Classical Heisenberg spins on the checkerboard lattice, with J₁, J₂, J₂′, J₃ and J₄

The infinite checkerboard lattice consists of the integer points (x, y) with x + y odd, with metric R² = x² + y². Only symmetries that also keep the grid of points with x and y both even count. Each site has a classical unit vector S in three dimensions, and H = Σ J Sᵢ·Sⱼ, counting each pair once, with couplings labelled by symmetry class.

class | R² | example | pairs per site
1 | 2 | (1,0) to (0,1) | 2
2 | 4 | (−1,0) to (1,0) | 1
2′ | 4 | (0,1) to (2,1) | 1
3 | 8 | (−1,0) to (1,2) | 2
4 | 10 | (3,0) to (0,1) | 4

Bound the ground-state energy per site, E₀, for (J₁, J₂, J₂′, J₃, J₄) = (−8, −2, −2, −1, 1), (3, 2, −1, 1, −1), (5, 1, 2, 1, −1) and (−10, 3, 5, 1, 1).

Decimal bounds are rounded outwards (lower ones down, upper ones up). The field that saturates the spins is rounded up, and gaps come from the printed bounds.

The Luttinger–Tisza method relaxes |S| = 1 on every site to ⟨|S|²⟩ = 1 on average. The energy is then a quadratic form in Fourier modes, so E₀ ≥ min λ(k), where λ is the lowest eigenvalue of Λ = ½ Σ J e^(ik·r), summed over the separations r from one sublattice to another. Here k·r = ux + vy, and the sublattices are those of (0,1) and (1,0). The nonzero upper entries are
Λ₁₁ = J₂ cos 2v + J₂′ cos 2u + 2J₃ cos 2u cos 2v
Λ₁₂ = 2J₁ cos u cos v + 2J₄(cos 3u cos v + cos u cos 3v)
Λ₂₂ = J₂ cos 2u + J₂′ cos 2v + 2J₃ cos 2u cos 2v

Symmetric points of the zone, with some exact eigenvalues, are:
k₁ = (0°, 0°): J₂ + J₂′ + 2J₃ − 2J₁ − 4J₄, 2J₁ + J₂ + J₂′ + 2J₃ + 4J₄
k₂ = (90°, 0°): J₂ − J₂′ − 2J₃, J₂′ − J₂ − 2J₃
k₃ = (90°, 90°): 2J₃ − J₂ − J₂′ (×2)

For (−8, −2, −2, −1, 1), in terms of each class's mean C = ⟨Sᵢ·Sⱼ⟩, the energy per site is E = −16C₁ − 2C₂ − 2C₂′ − 2C₃ + 4C₄ ≥ −26. A squared sum of the spins a, b, c, … of a cluster is never negative, and averaging it over the cluster's symmetry images constrains these means. Brackets give the classes of its pairs. Elaborate squares can do better than simple ones, but are listed only where they match the best bound from λ.
On the right triangle a (1,0), b (0,1), c (2,1) [ab, ac in class 1; bc in 2′], ⟨|b + c − 2a|²⟩ = 6 − 8C₁ + 2C₂′, so L₁ = 3 − 4C₁ + C₂′ ≥ 0.
On the right triangle a (−2,−1), b (1,0), c (0,1) [bc in 1; ac in 3; ab in 4], ⟨|2c − a − b|²⟩ = 6 − 4C₁ − 4C₃ + 2C₄, so L₂ = 3 − 2C₁ − 2C₃ + C₄ ≥ 0.
On (1,0), (3,0), (0,1) [ac in 1; ab in 2; bc in 4], ⟨|2a − b − c|²⟩ = 6 − 4C₁ − 4C₂ + 2C₄, so L₃ = 3 − 2C₁ − 2C₂ + C₄ ≥ 0.
On (1,0), (−2,1), (0,1) [ac in 1; bc in 2′; ab in 4], ⟨|2c − a − b|²⟩ = 6 − 4C₁ − 4C₂′ + 2C₄, so L₄ = 3 − 2C₁ − 2C₂′ + C₄ ≥ 0. So E + 18 = 2L₁ + L₂ + L₃ + 2L₄ ≥ 0.
In floating point, λ = −18, 2, 2 at the symmetric points. The least found is −18, at k₁.
Collinear spins at azimuth k·r + φ on the site at r (one φ for each sublattice), with k = (0°, 0°), φ = (0°, 0°), all at polar angle 90° (as whenever none is given), have C = (1, 1, 1, 1, 1) and E = −18. So E₀ = −18. Relative to the size of the upper bound, the gaps were 44% (bonds) and 0 (squares).

For (3, 2, −1, 1, −1), E = 6C₁ + 2C₂ − C₂′ + 2C₃ − 4C₄ ≥ −15.
On a (0,−1), b (1,0), c (3,0), d (1,2) [ab in 1; bc in 2; bd in 2′; cd in 3; ac, ad in 4], ⟨|a + b − c − d|²⟩ = 4 + 2C₁ − 2C₂ − 2C₂′ + 2C₃ − 4C₄, so L₅ = 2 + C₁ − C₂ − C₂′ + C₃ − 2C₄ ≥ 0.
On the square a (0,−1), b (−1,0), c (1,0), d (0,1) [ab, ac, bd, cd in 1; ad, bc in 2], ⟨|a + b + c + d|²⟩ = 4 + 8C₁ + 4C₂, so L₆ = 1 + 2C₁ + C₂ ≥ 0.
On the sites of L₅, L₇ = ⟨|c + 2d − a − b|²⟩ = 7 + 2C₁ − 2C₂ − 4C₂′ + 4C₃ − 6C₄ ≥ 0.
On (0,−1), (3,0), (1,2) [bc in 3; ab, ac in 4], L₈ = ⟨|b + c − a|²⟩ = 3 + 2C₃ − 4C₄ ≥ 0.
On a (−1,0), b (1,0), c (2,1), d (0,3) [bc in 1; ab in 2; cd in 3; ac, ad, bd in 4], ⟨|a + b − c − d|²⟩ = 4 − 2C₁ + 2C₂ + 2C₃ − 6C₄, so L₉ = 2 − C₁ + C₂ + C₃ − 3C₄ ≥ 0. So E + 37/6 = (2/3)L₅ + (8/3)L₆ + (1/12)L₇ + (5/12)L₈ + (1/6)L₉ ≥ 0.
Here λ = 1, −5, 1 at the symmetric points. The least found is −5.5071, at k = (67.6°, 0°). A grid of N steps along each reciprocal period misses at most B(2π/N)²/8, where B sums bounds on Λ's second derivatives in those phases. With B = 21, the grids N = 8, 64, 8192 (refined only where needed, in interval arithmetic) have the least λ = −5.5070, −5.5070, −5.50706, and so prove E₀ ≥ −7.2, −5.533, −5.5071. The eigenvector there would need |S|² = (0.39, 1.61) on the sublattices.
Coplanar spins with k = (45°, 45°), φ = (0°, 180°) have C = (−1/2, 0, 0, 0, 1/2) and E = −5. Noncoplanar spins, optimized in the 32-site cell with periods (4,0), (0,16) (directions not listed), have C = (−0.20546, −0.56530, 0.75396, −0.81134, 0.14528) and E ≤ −5.3211. So −5.5071 ≤ E₀ ≤ −5.3211. The gaps were 182% (bonds), 16% (squares) and 3.5% (Luttinger–Tisza). The lower bound used only ⟨|S|²⟩ = 1, so it holds for every mode. The uniform mode has eigenvalue 5, so at magnetization M, E ≥ −5.5071 + 10.5071M², and a field h ≥ 21.02, which adds −hM, saturates the spins.

For (5, 1, 2, 1, −1), E = 10C₁ + C₂ + 2C₂′ + 2C₃ − 4C₄ ≥ −19.
On the centred square a (0,−1), b (2,−1), c (1,0), d (0,1), e (2,1) [ac, bc, cd, ce in 1; ad, be in 2; ab, de in 2′; ae, bd in 3], ⟨|a + b + 2c + d + e|²⟩ = 8 + 16C₁ + 4C₂ + 4C₂′ + 4C₃, so L₁₀ = 2 + 4C₁ + C₂ + C₂′ + C₃ ≥ 0.
On a (0,−1), b (−1,0), c (1,0), d (−2,1), e (0,1), f (1,2) [ab, ac, bd, be, ce, ef in 1; ae, bc in 2; cf, de in 2′; ad, bf in 3; af, cd, df in 4], ⟨|c + e + 2f − a − b − 2d|²⟩ = 12 + 8C₁ − 4C₂ − 16C₄, so L₁₁ = 3 + 2C₁ − C₂ − 4C₄ ≥ 0. So E + 7 = 2L₁₀ + L₁₁ ≥ 0.
Here λ = −1, −3, −1 at the symmetric points. The least found is −7, at k = (45°, 45°).
Coplanar spins with k = (45°, 45°), φ = (0°, 180°) have C = (−1/2, 0, 0, 0, 1/2) and E = −7. So E₀ = −7. The gaps were 171% (bonds) and 0 (squares).

For (−10, 3, 5, 1, 1), E = −20C₁ + 3C₂ + 5C₂′ + 2C₃ + 4C₄ ≥ −34.
On a (0,−1), b (1,0), c (3,0), d (0,1) [ab, bd in 1; ad, bc in 2; ac, cd in 4], ⟨|a − b + c + d|²⟩ = 4 − 4C₁ + 4C₄, so L₁₂ = 1 − C₁ + C₄ ≥ 0.
On the sites of L₆, ⟨|b + c − a − d|²⟩ = 4 − 8C₁ + 4C₂, so L₁₃ = 1 − 2C₁ + C₂ ≥ 0.
On the square a (1,0), b (0,1), c (2,1), d (1,2) [ab, ac, bd, cd in 1; ad, bc in 2′], ⟨|a − b − c + d|²⟩ = 4 − 8C₁ + 4C₂′, so L₁₄ = 1 − 2C₁ + C₂′ ≥ 0.
On the sites of L₁₀, ⟨|a + b − 2c + d + e|²⟩ = 8 − 16C₁ + 4C₂ + 4C₂′ + 4C₃, so L₁₅ = 2 − 4C₁ + C₂ + C₂′ + C₃ ≥ 0. So E + 12 = 4L₁₂ + L₁₃ + 3L₁₄ + 2L₁₅ ≥ 0.
Here λ = −6, −4, −6 at the symmetric points. The least found is −12, at k = (45°, 45°).
Coplanar spins with k = (45°, 45°), φ = (0°, 0°) have C = (1/2, 0, 0, 0, −1/2) and E = −12. So E₀ = −12. The gaps were 183% (bonds) and 0 (squares).